Ground-state bootstrap of a double well coupled to two harmonic modes

On the whole of ℝ³, with ħ = 1, H = ½(p_x² + p_y² + p_z²) + V and
  V = 0.25(x² − 1)² + 0.5(y − x)² + 3z² + 3x²z².
Bound the ground energy E₀ on both sides.

Bounds, including derived ones, are rounded outwards (lower ones down, upper ones up). Widths, growth factors and percentages come from the printed numbers, and keep two significant digits.

Expanded, V = 0.25x⁴ + 3x²z² − xy + 0.5y² + 3z² + 0.25. The ground state is invariant under z → −z and (x, y) → (−x, −y). The partial derivatives of V are
  V_x = x³ + 6xz² − y
  V_y = −x + y
  V_z = 6x²z + 6z
Stationarity, ⟨[H, O]⟩ = 0, gives
  O = xp_x: ⟨p_x²⟩ = ⟨x⁴⟩ + 6⟨x²z²⟩ − ⟨xy⟩
  O = yp_y: ⟨p_y²⟩ = −⟨xy⟩ + ⟨y²⟩
  O = zp_z: ⟨p_z²⟩ = 6⟨x²z²⟩ + 6⟨z²⟩
  O = xp_y − yp_x: −⟨x³y⟩ − 6⟨xyz²⟩ − ⟨x²⟩ + ⟨xy⟩ + ⟨y²⟩ = 0
So E₀ = ⟨ε⟩, with ε = 0.75x⁴ + 9x²z² − 2xy + y² + 6z² + 0.25.

Every state has ⟨O†O⟩ ≥ 0, and the ground state also has ⟨O†[H, O]⟩ ≥ 0, as O cannot lower its energy. For O = ∂_x + W, with a polynomial W, these are ⟨P⟩ ≥ 0 and ⟨N⟩ ≥ 0, where
  P = xV_x + W² − W_x, N = ½V_xx − 2WV_x + 0.5|∇W|², and likewise in the other variables.

From below:
  O = ∂_x + 0.88x − 0.59y: P₁ = x⁴ + 6x²z² + 0.7744x² − 2.0384xy + 0.3481y² − 0.88
  O = ∂_y − 0.59x + 0.8y: P₂ = 0.3481x² − 1.944xy + 1.64y² − 0.8
  O = ∂_z + 2.4z: P₃ = 6x²z² + 11.76z² − 2.4
  ε − 0.5P₁ − 0.5P₂ − 0.5P₃ = 0.25x⁴ + 3x²z² − 0.56125x² − 0.0088xy + 0.00595y² + 0.12z² + 2.29
This equals 1.95 + 0.12z² + 3x²z² + Σ vᵀGv, where the positive pivots of G's Gaussian elimination show that it is a sum of squares:
  v = (x², 1), G = [0.25, −0.283125; −0.283125, 0.34], pivots ≈ 0.25, 0.019
  v = (y, x), G = [0.00595, −0.0044; −0.0044, 0.005], pivots ≈ 0.0060, 0.0017
Hence E₀ ≥ 1.95.

Give weight 1 to x and z and weight 2 to y and each momentum. Both conditions, for all O up to a total weight, and stationarity, for products of two such O, form a semidefinite program in the moments. Its least and greatest ⟨H⟩ bound E₀, and its duals are checked exactly. The width between the bounds is relative to the zero-point energy, E₀ − min V ≈ 2.52.

constraints | free moments | lower | upper | width | seconds
⟨V⟩ with position moments only | 7 | 0 | none | — | 0.07
weight 2, without ⟨O†[H, O]⟩ ≥ 0 | 7 | 1.99 | none | — | 0.08
weight 2 (10 operators) | 7 | 1.99 | 3.35 | 0.54 | 0.08
weight 3 (22 operators) | 21 | 2.5135 | 2.564 | 0.020 | 0.1
weight 4 (49 operators) | 39 | 2.517787 | 2.51799 | 8.1×10⁻⁵ | 0.5
weight 5 (91 operators) | 84 | 2.51781326 | 2.51781442 | 4.6×10⁻⁷ | 3
weight 6 (168 operators) | 134 | 2.51781362 | 2.51781364 | 7.9×10⁻⁹ | 23

Trial states give E₀ ≤ 2.62 (Hartree product) and E₀ ≤ 2.51781363 (24 oscillator states a variable). The bootstrap's upper bound passes the first at weight 3.

With constraints left out at weight 4, each bound's distance from the opposite end of the best interval, [2.51781362, 2.51781363], grows by the factor in brackets:

restriction | lower | upper
momenta appear in no product | 2.5079 (×370) | 2.86 (×1900)
⟨O†[H, O]⟩ ≥ 0 only to weight 3, stationarity kept | 2.5135 (×160) | 2.564 (×260)
⟨O†O⟩ only to weight 3 | 2.5166 (×46) | 2.5265 (×49)
no O of weight 4 acts on x | 2.5162 (×61) | 2.541 (×130)
no O of weight 4 acts on z | 2.51716 (×25) | 2.532 (×80)

The same constraints bound other means. The further columns are uncertified.

mean of | certified at weight 4 | a loose optimum at weight 2, without ⟨O†[H, O]⟩ ≥ 0 | Hartree product state
x² | [0.43432, 0.43512] | 1.127 | 0.35
y² | [0.66291, 0.66348] | 1.23 | 0.50
z² | [0.17517, 0.17531] | 0.20 | 0.18
xy | [0.21420, 0.21485] | 0.83 | 0 within 10⁻⁴
y²z² | [0.11301, 0.11309] | not fixed | 0.088
x²z² | [0.06568, 0.06586] | 0 within 10⁻⁴ | 0.062
x⁴ | [0.5197, 0.5210] | 1.271 | 0.35
p_x² | [0.70044, 0.70064] | 0.44 | 0.72

The loose optimum has ⟨x⁴⟩/⟨x²⟩² = 1.00, as if |x| took a single value, while the true ratio is in [2.744, 2.762]. The variance of y is at least 0.662, so the dipole sum rule makes its polarizability at least 4 × 0.662² ≥ 1.752. A Gaussian with variances 0.35, 0.5 and 0.18 gives E₀ ≤ 2.623, above the best upper bound by 4.2% of the zero-point energy.